Is Seidl's plan optimal for four electrons with a softened Coulomb repulsion?

On a continuous line, the unit cells from x = 0 to 9 have constant densities ρ = A 0.8, B 0.8, C 0.9, D 0.6, E 0.4, F 0.2, G 0.1, H 0.1, J 0.1. Pairs at distance d repel with w = 1/√(d² + 4). V is the least mean repulsion of any plan, a joint distribution of the 4 positions with density ρ.

Bounds on V are rounded outwards (lower ones down, upper ones up), and percentages come from the printed numbers. Numbers after “at least” are rounded down, and those after “within” up, as is the constant κ.

With ∫xρ = 11.1 and ∫x²ρ ≈ 46.533, the mean d² of a pair is at most (2/3)(46.533 − 123.21/4) ≈ 10.49, which would need a fixed centre of mass. As w is falling and convex in d², V ≥ 1.576.

The running totals of ρ are 0.8, 1.6, 2.5, 3.1, 3.5, 3.7, 3.8, 3.9, 4. Seidl's plan puts particles where they reach t, t + 1, t + 2 and t + 3, for t uniform in (0, 1), moving linearly through
t | positions | repulsion, at the unrounded positions
0 | 0, 1.25, 2.44, 3.83 | 2.118
0.1 | 0.13, 1.38, 2.56, 4 | 2.110
0.5 | 0.63, 1.88, 3, 5 | 2.013
0.6 | 0.75, 2, 3.17, 5.5 | 1.942
0.7 | 0.88, 2.11, 3.33, 6 | 1.878
0.8 | 1, 2.22, 3.5, 7 | 1.760
0.9 | 1.13, 2.33, 3.67, 8 | 1.669
1 | 1.25, 2.44, 3.83, 9 | 1.597
Integrating over t gives V ≤ 1.940123. The plan would be optimal if w were convex in d, but w is concave below d ≈ 1.41. The tangent at d = 2.55 stays under w down to 0, and using it on that stretch makes w convex and gives V ≥ 1.897741. The two differ because neighbours come within 1.13.

A plan on cell centres becomes a continuous one, with the same distances, when all particles slide together across their cells. This one gives V ≤ 1.962:
probability | cells | d | repulsion, rounded
0.2 | ABCE | 1, 2, 4, 1, 3, 2 | 0.44721 + 0.35355 + 0.22361 + 0.44721 + 0.27735 + 0.35355 = 2.10248
0.1 | ABDD | 1, 3, 3, 2, 2, 0 | 0.44721 + 0.27735 + 0.27735 + 0.35355 + 0.35355 + 0.50000 = 2.20901
0.1 | ABDE | 1, 3, 4, 2, 3, 1 | 0.44721 + 0.27735 + 0.22361 + 0.35355 + 0.27735 + 0.44721 = 2.02628
0.1 | ACCE | 2, 2, 4, 0, 2, 2 | 0.35355 + 0.35355 + 0.22361 + 0.50000 + 0.35355 + 0.35355 = 2.13781
0.2 | ACCF | 2, 2, 5, 0, 3, 3 | 0.35355 + 0.35355 + 0.18570 + 0.50000 + 0.27735 + 0.27735 = 1.94750
0.1 | ACDJ | 2, 3, 8, 1, 6, 5 | 0.35355 + 0.27735 + 0.12127 + 0.44721 + 0.15811 + 0.18570 = 1.54319
0.1 | BBDG | 0, 2, 5, 2, 5, 3 | 0.50000 + 0.35355 + 0.18570 + 0.35355 + 0.18570 + 0.27735 = 1.85585
0.1 | BBDH | 0, 2, 6, 2, 6, 4 | 0.50000 + 0.35355 + 0.15811 + 0.35355 + 0.15811 + 0.22361 = 1.74693

For a lower bound, take any plan and round each coordinate up or down at random, independently and without bias, to a mesh of spacing h. That adds a variance of h²/6 on average, so if w″ ≤ κ the repulsion rises by at most κh²/6 for each pair, or κh² in all. Here w″ peaks at d² = 6, and κ = 0.0253 suffices. Whatever the plan, each cell's weight goes equally to its ends, giving node occupations m. So for any potential u on the nodes, the rounded plan costs at least the mesh bound, Σmu + min(repulsion − Σu), minimized over all their configurations. For h = 1, with an optimal u rounded:
x = 0, 1, 2, 3, 4, 5, 6, 7, 8, 9: m = 0.4, 0.8, 0.85, 0.75, 0.5, 0.3, 0.15, 0.1, 0.1, 0.05; u = 0.524, 0.722, 0.813, 0.777, 0.661, 0.454, 0.296, 0.177, 0.075, 0
Rounded down, Σmu is 2.5973 and the minimum is −0.6739, with particles at 1, 2, 4 and 8.

Finer meshes, with upper bounds from sliding plans across cells of side h (the best of which stands for V in gap/V), give
h | nodes | mesh bound | κh², rounded up | V ≥ | V ≤ | gap/V | time
1 | 10 | 1.923 | 0.026 | 1.897 | 1.962 | 3.4% | 0.02 s
1/2 | 19 | 1.9343 | 0.0064 | 1.9279 | 1.9438 | 0.82% | 0.04 s
1/4 | 37 | 1.9370 | 0.0016 | 1.9354 | 1.9401 | 0.24% | 0.2 s
1/8 | 73 | 1.93801 | 0.00040 | 1.93761 | 1.93856 | 0.049% | 1 s
1/16 | 145 | 1.938161 | 0.000099 | 1.938062 | 1.938313 | 0.013% | 15 s

In the finest mesh plan, particles can coincide, and the centre of mass has variance 0.33, against 0.40 in Seidl's. A particle's mean distance to its nearest neighbour, by its cell, is (uncertified)
cell | A | B | C | D | E | F | G | H | J
Seidl's plan | 1.25 | 1.17 | 1.18 | 1.28 | 1.72 | 2.33 | 3.08 | 3.92 | 4.75
mesh plan | 1.39 | 0.86 | 0.90 | 1.35 | 1.76 | 2.45 | 3.10 | 3.93 | 4.77

The best of these bounds are 1.938062 ≤ V ≤ 1.938313, so Seidl's plan is too high by at least 0.093%. Changing the range in w = 1/√(d² + s), and taking the better of the mesh h = 1/8 and the bounds from Seidl's plan:
s | V ≥ | V ≤ | Seidl's plan | which is
0.25 | 2.8732 | 2.8733 | 2.8733 | optimal, as the tangent at d = 0.64 leaves w unchanged at all its distances
1 | 2.5471 | 2.5484 | 2.5484 | within 0.052%, but not proved optimal
9 | 1.5215 | 1.5220 | 1.5279 | too high by at least 0.38%
36 | 0.90126 | 0.90137 | 0.90536 | too high by at least 0.44%